Ising model on the simple cubic lattice, with J₁, J₂, J₃, J₄, J₆ and J₇

The infinite simple cubic lattice consists of the integer points (x, y, z), with metric R² = x² + y² + z². Each site has a spin σ = ±1, and H = Σ J σᵢσⱼ, counting each pair once, with couplings labelled by symmetry class.

class | R² | example | pairs per site
1 | 1 | (0,0,0) to (1,0,0) | 3
2 | 2 | (0,0,0) to (1,1,0) | 6
3 | 3 | (0,0,0) to (1,1,1) | 4
4 | 4 | (0,0,0) to (2,0,0) | 3
6 | 6 | (0,0,0) to (2,1,1) | 12
7 | 8 | (0,0,0) to (2,2,0) | 6

Bound the ground-state energy per site, E₀, for (J₁, J₂, J₃, J₄, J₆, J₇) = (3, 3, 3, 1, −1, 3) and (20, 5, 1, 6, 5, −3).

With spatial averages C = ⟨σᵢσⱼ⟩, the energy per site is E = 3J₁C₁ + 6J₂C₂ + 4J₃C₃ + 3J₄C₄ + 12J₆C₆ + 6J₇C₇. An inequality that holds in every state of a small cluster can be averaged over all the cluster's symmetry images. That makes it a linear constraint on these moments in any configuration, periodic or not. Below, a, b, c, … are the values on a cluster's sites, in order, and brackets give the classes of their pairs. Each step adds a constraint that the last optimum violates, and minimizes E again. The steps were picked from a wider search, with the final certificate known.

For (3, 3, 3, 1, −1, 3), E = 9C₁ + 18C₂ + 12C₃ + 3C₄ − 12C₆ + 18C₇. Term by term, E ≥ −72 at the moments (C₁, C₂, C₃, C₄, C₆, C₇) = (−1, −1, −1, −1, 1, −1).
On the equilateral triangle a (2,0,0), b (0,2,0), c (0,0,2) [all pairs in class 7], ⟨(a+b+c)²⟩ = 3 + 6C₇ ≥ 1, as the sum is odd, so L₁ = 1 + 3C₇ ≥ 0. It was −2 at the last optimum; now linear programming gives E ≥ −60 at (−1, −1, −1, −1, 1, −1/3).
On the 5-site cluster a (0,−1,0), b (−1,0,0), c (1,0,0), d (0,1,0), e (0,0,1) [ab, ac, ae, bd, be, cd, ce, de in class 2; ad, bc in 4], ⟨(a+b+c+d+e)²⟩ = 5 + 16C₂ + 4C₄ ≥ 1, so L₂ = 1 + 4C₂ + C₄ ≥ 0. It was −4; now E ≥ −45 at (−1, −1/2, −1, 1, 1, −1/3).
On (0,0,0), (2,0,0), (0,2,0) [ab, ac in 4; bc in 7], (b+c−a)² ≥ 1 gives L₃ = 1 − 2C₄ + C₇ ≥ 0. It was −4/3; now E ≥ −44 at (−1, −1/3, −1, 1/3, 1, −1/3).
On the centred tetrahedron a (0,0,0), b (2,2,0), c (1,1,1), d (2,0,2), e (0,2,2) [ac, bc, cd, ce in 3; ab, ad, ae, bd, be, de in 7], ⟨(a+b+c+d+e)²⟩ = 5 + 8C₃ + 12C₇ ≥ 1, so L₄ = 1 + 2C₃ + 3C₇ ≥ 0. It was −2; now E ≥ −65/2 at (−1, −5/12, −1, 2/3, 1, 1/3).
On a (0,0,0), b (1,1,0), c (2,1,1), d (1,2,1), e (0,0,2) [ab, bc, bd, cd in 2; ae in 4; ac, ad, be, ce, de in 6], ⟨(b+c+d−a−e)²⟩ = 5 + 4C₂ + 2C₄ − 10C₆ ≥ 1, so L₅ = 2 + 2C₂ + C₄ − 5C₆ ≥ 0. It was −19/6; now E ≥ −249/10 at (−1, −5/12, −1, 2/3, 11/30, 1/3).
On a (0,0,0), b (1,0,0), c (0,1,0), d (1,1,0), e (0,0,1), f (1,0,1), g (0,1,1) [ab, ac, ae, bd, bf, cd, cg, ef, eg in 1; ad, af, ag, bc, be, ce, df, dg, fg in 2; bg, cf, de in 3], ⟨(a+b+c+d+e+f+g)²⟩ = 7 + 18C₁ + 18C₂ + 6C₃ ≥ 1, so L₆ = 1 + 3C₁ + 3C₂ + C₃ ≥ 0. It was −17/4; now E ≥ −15 at (0, −1/3, 0, 1/3, 1/3, −1/3).
The certificate is E + 15 = (57/40)L₁ + (21/20)L₂ + (9/40)L₃ + (9/2)L₄ + (12/5)L₅ + 3L₆, in which no term is negative. From above, a search of periodic cells suggests σ = −1 only where 2y + z ≡ 0, 1 mod 4 (4-site cell). Per cell 6 of 12, 16 of 24, 8 of 16, 4 of 12, 16 of 48 and 16 of 24 pairs are antiparallel, which matches the optimum, so E₀ = −15.
Relative to the ordering energy (a uniformly random configuration’s energy minus this one’s), 15, the gap went 380%, 300%, 200%, 193%, 117%, 66%, 0, and dropping one constraint reopens it to 19% (L₁), 24% (L₂), 2.0% (L₃), 60% (L₄), 60% (L₅) or 66% (L₆). The simpler choice of σ = −1 only where x + y + z ≡ 0 mod 2 (2-site cell, rock-salt order) has moments (−1, 1, −1, 1, 1, 1), so the certificate's nonzero terms are L₁ = 4, L₂ = 6 and L₄ = 2, and it lies (57/40)·4 + (21/20)·6 + (9/2)·2 = 21 above the lower bound.

For (20, 5, 1, 6, 5, −3), E = 60C₁ + 30C₂ + 4C₃ + 18C₄ + 60C₆ − 18C₇. With L₁ to L₆, E ≥ −142 at (−1, 1/3, 1, −1, −1, 1).
On a (0,0,−1), b (1,0,−1), c (2,0,−1), d (0,−1,0), e (1,−1,0), f (2,−1,0), g (0,0,0), k (1,0,0), l (2,0,0), m (0,1,0), o (1,1,0), p (2,1,0), r (0,0,1), s (1,0,1), t (2,0,1), add these lines, whose means follow the arrows:
  8(gk + kl) + 3(ag + cl + dg + fl + gm + gr + lp + lt) + 2(bk + ek + ko + ks) + ab + bc + de + ef + mo + op + rs + st → 56C₁
  2(ak + ck + dk + fk + km + kp + kr + kt) + bg + bl + eg + el + go + gs + lo + ls → 24C₂
  4gl + 2(ar + ct + dm + fp) → 12C₄
  2(af + ap + cd + cm + dt + fr + mt + pr) → 16C₆
  −2(at + cr + dp + fm) → −8C₇
  al + cg + dl + fg + gp + gt + lm + lr − (as + br + bt + cs + do + em + ep + fo) → 0, in a further class 5, with R² = 5
Over 2¹⁵ states the least sum is −28, so L₇ = 7 + 14C₁ + 6C₂ + 3C₄ + 4C₆ − 2C₇ ≥ 0. It was −14; now E ≥ −640/7 at (1/7, 0, −1, −1, −1, 1).
On a (1,0,−1), b (0,1,−1), c (1,1,−1), d (0,0,0), e (1,0,0), f (2,0,0), g (0,1,0), k (1,1,0), l (2,1,0), m (0,2,0), o (1,2,0), p (0,0,1), r (1,0,1), s (0,1,1), t (1,1,1), u (2,1,1), v (1,2,1), add:
  4(ek + gk + kt) + 2(ae + bg + ck + de + dg + dp + ef + er + gm + gs + kl + ko + pr + ps + rt + st + tu + tv) + ac + bc + fl + lu + mo + ov → 54C₁
  2(dk + dr + ds + eg + ep + et + gp + gt + kr + ks + pt + rs) + ad + ak + bd + bk + ce + cg + el + fk + fr + go + km + ku + kv + lt + ms + ot + ru + sv → 42C₂
  2(dt + es + gr + kp) + ag + be + eu + ft + gv + mt → 14C₃
  ar + bs + df + dm + rv + su → 6C₄
  am + as + au + bf + br + bv + du + dv + fs + fv + mr + mu → 12C₆
  −2(av + bu + fm) → −6C₇
  ap + bp + fp + mp + pu + pv − (ao + bl + cu + cv + fo + lm) → 0, in class 5
Over 2¹⁷ states the least sum is −22, so L₈ = 11 + 27C₁ + 21C₂ + 7C₃ + 3C₄ + 6C₆ − 3C₇ ≥ 0. It was −29/7; now E ≥ −985/11 at (−1/22, 29/66, −1, −1, −1, 1).
On a (0,1,−1), b (0,0,0), c (2,0,0), d (0,2,0), e (2,2,0), f (1,0,1), g (2,1,1), k (1,2,1), add:
  −(ab + ad + bf + cg + dk + eg + fg + gk) → −8C₂
  ac + ae + af + ak + bg + ck + dg + ef → 8C₆
  −(be + cd) − 2ag → −4C₇
Over 2⁸ states the least sum is −4, so L₉ = 1 − 2C₂ + 2C₆ − C₇ ≥ 0. It was −95/33; now E ≥ −3258/49 at (−4/21, −1/3, 36/49, 1/3, −1, −1/3).
On a (0,0,−2), b (0,−1,−1), c (−1,0,−1), d (1,0,−1), e (0,1,−1), f (0,−2,0), g (−1,−1,0), k (1,−1,0), l (−2,0,0), m (2,0,0), o (−1,1,0), p (1,1,0), r (0,2,0), s (0,−1,1), t (−1,0,1), u (1,0,1), v (0,1,1), w (0,0,2), add:
  4(bc + bd + bg + bk + ce + cg + co + de + dk + dp + eo + ep + gs + gt + ks + ku + ot + ov + pu + pv + st + su + tv + uv) + 2(ab + ac + ad + ae + bf + cl + dm + er + fg + fk + fs + gl + km + lo + lt + mp + mu + or + pr + rv + sw + tw + uw + vw) → 144C₂
  5(be + bs + cd + ct + du + ev + gk + go + kp + op + sv + tu) → 60C₄
  6(bo + bp + bt + bu + ck + cp + cs + cv + dg + do + ds + dv + eg + ek + et + eu + gu + gv + kt + kv + os + ou + ps + pt) + 2(ag + ak + ao + ap + bl + bm + cf + cr + df + dr + el + em + ft + fu + gw + kw + ls + lv + ms + mv + ow + pw + rt + ru) → 192C₆
  2(bv + cu + dt + es + gp + ko) − (af + al + am + ar + fl + fm + fw + lr + lw + mr + mw + rw) → 0, in class 7
Over 2¹⁸ states the least sum is −60, so L₁₀ = 5 + 12C₂ + 5C₄ + 16C₆ ≥ 0. It was −40/3; now E ≥ −13157/280 at (−181/560, −191/560, 1, 137/140, −29/80, 67/70).
On the sites of L₁₀, add:
  8(bc + bd + bg + bk + ce + cg + co + de + dk + dp + eo + ep + gs + gt + ks + ku + ot + ov + pu + pv + st + su + tv + uv) + 6(ab + ac + ad + ae + bf + cl + dm + er + fg + fk + fs + gl + km + lo + lt + mp + mu + or + pr + rv + sw + tw + uw + vw) → 336C₂
  12(be + bs + cd + ct + du + ev + gk + go + kp + op + sv + tu) → 144C₄
  16(bo + bp + bt + bu + ck + cp + cs + cv + dg + do + ds + dv + eg + ek + et + eu + gu + gv + kt + kv + os + ou + ps + pt) + 6(ag + ak + ao + ap + bl + bm + cf + cr + df + dr + el + em + ft + fu + gw + kw + ls + lv + ms + mv + ow + pw + rt + ru) → 528C₆
  −3(af + al + am + ar + fl + fm + fw + lr + lw + mr + mw + rw) → −36C₇
Over 2¹⁸ states the least sum is −180, so L₁₁ = 15 + 28C₂ + 12C₄ + 44C₆ − 3C₇ ≥ 0. It was −57/35; now E ≥ −31867/686 at (−89/196, −1/28, 172/343, 4/7, −13/28, 1/7).
On a (0,−1,−1), b (−1,0,−1), c (0,0,−1), d (1,0,−1), e (0,1,−1), f (−1,−1,0), g (0,−1,0), k (1,−1,0), l (−1,0,0), m (0,0,0), o (1,0,0), p (−1,1,0), r (0,1,0), s (1,1,0), t (0,−1,1), u (−1,0,1), v (0,0,1), w (1,0,1), β (0,1,1), add:
  10(cm + gm + lm + mo + mr + mv) + 4(ac + ag + bc + bl + cd + ce + do + er + fg + fl + gk + gt + ko + lp + lu + os + ow + pr + rs + rβ + tv + uv + vw + vβ) → 156C₁
  4(am + bm + dm + em + fm + km + mp + ms + mt + mu + mw + mβ) → 48C₂
  −2(al + ao + bg + br + cf + ck + cp + cs + dg + dr + el + eo + fv + gu + gw + kv + lt + lβ + ot + oβ + pv + ru + rw + sv) → −48C₃
  6(cv + gr + lo) + 4(ae + at + bd + bu + dw + eβ + fk + fp + ks + ps + tβ + uw) → 66C₄
  5(ap + as + au + aw + bk + bs + bt + bβ + df + dp + dt + dβ + ef + ek + eu + ew + fw + fβ + ku + kβ + pt + pw + st + su) → 120C₆
  −4(aβ + bw + du + et + fs + kp) → −24C₇
Over 2¹⁹ states the least sum is −114, so L₁₂ = 19 + 26C₁ + 8C₂ − 8C₃ + 11C₄ + 20C₆ − 4C₇ ≥ 0. It was −463/686; now E ≥ −71666/1555 at (−562/1555, −39/1555, 472/1555, 161/1555, −507/1555, 619/1555).
The certificate is E + 71666/1555 = (1527/1555)L₇ + (1852/1555)L₈ + (14118/1555)L₉ + (204/1555)L₁₀ + (126/311)L₁₁ + (843/1555)L₁₂. Take σ = −1 only where y + z ≡ 0 mod 2 (2-site cell). Per cell 4 of 6, 8 of 12, 0 of 8, 0 of 6, 16 of 24 and 0 of 12 pairs are antiparallel, and the moments are (−1/3, −1/3, 1, 1, −1/3, 1), so −71666/1555 ≤ E₀ ≤ −46. The gap, (204/1555)·(2/3) = 136/1555, comes from L₁₀ = 2/3. The search did not close it.
Relative to the ordering energy, 46, the gap went 209%, 99%, 95%, 45%, 2.2%, 0.99%, 0.19%, and dropping one constraint widens it to 1.0% (L₇), 1.9% (L₈), 74% (L₉), 0.36% (L₁₀), 1.5% (L₁₁) or 0.99% (L₁₂). The simpler choice of σ = +1 everywhere has moments (1, 1, 1, 1, 1, 1), so the certificate's nonzero terms are L₇ = 32, L₈ = 72, L₁₀ = 38, L₁₁ = 96 and L₁₂ = 72, and it lies (1527/1555)·32 + (1852/1555)·72 + (204/1555)·38 + (126/311)·96 + (843/1555)·72 = 311136/1555 above the lower bound.

The searches whose results were kept took 6 s.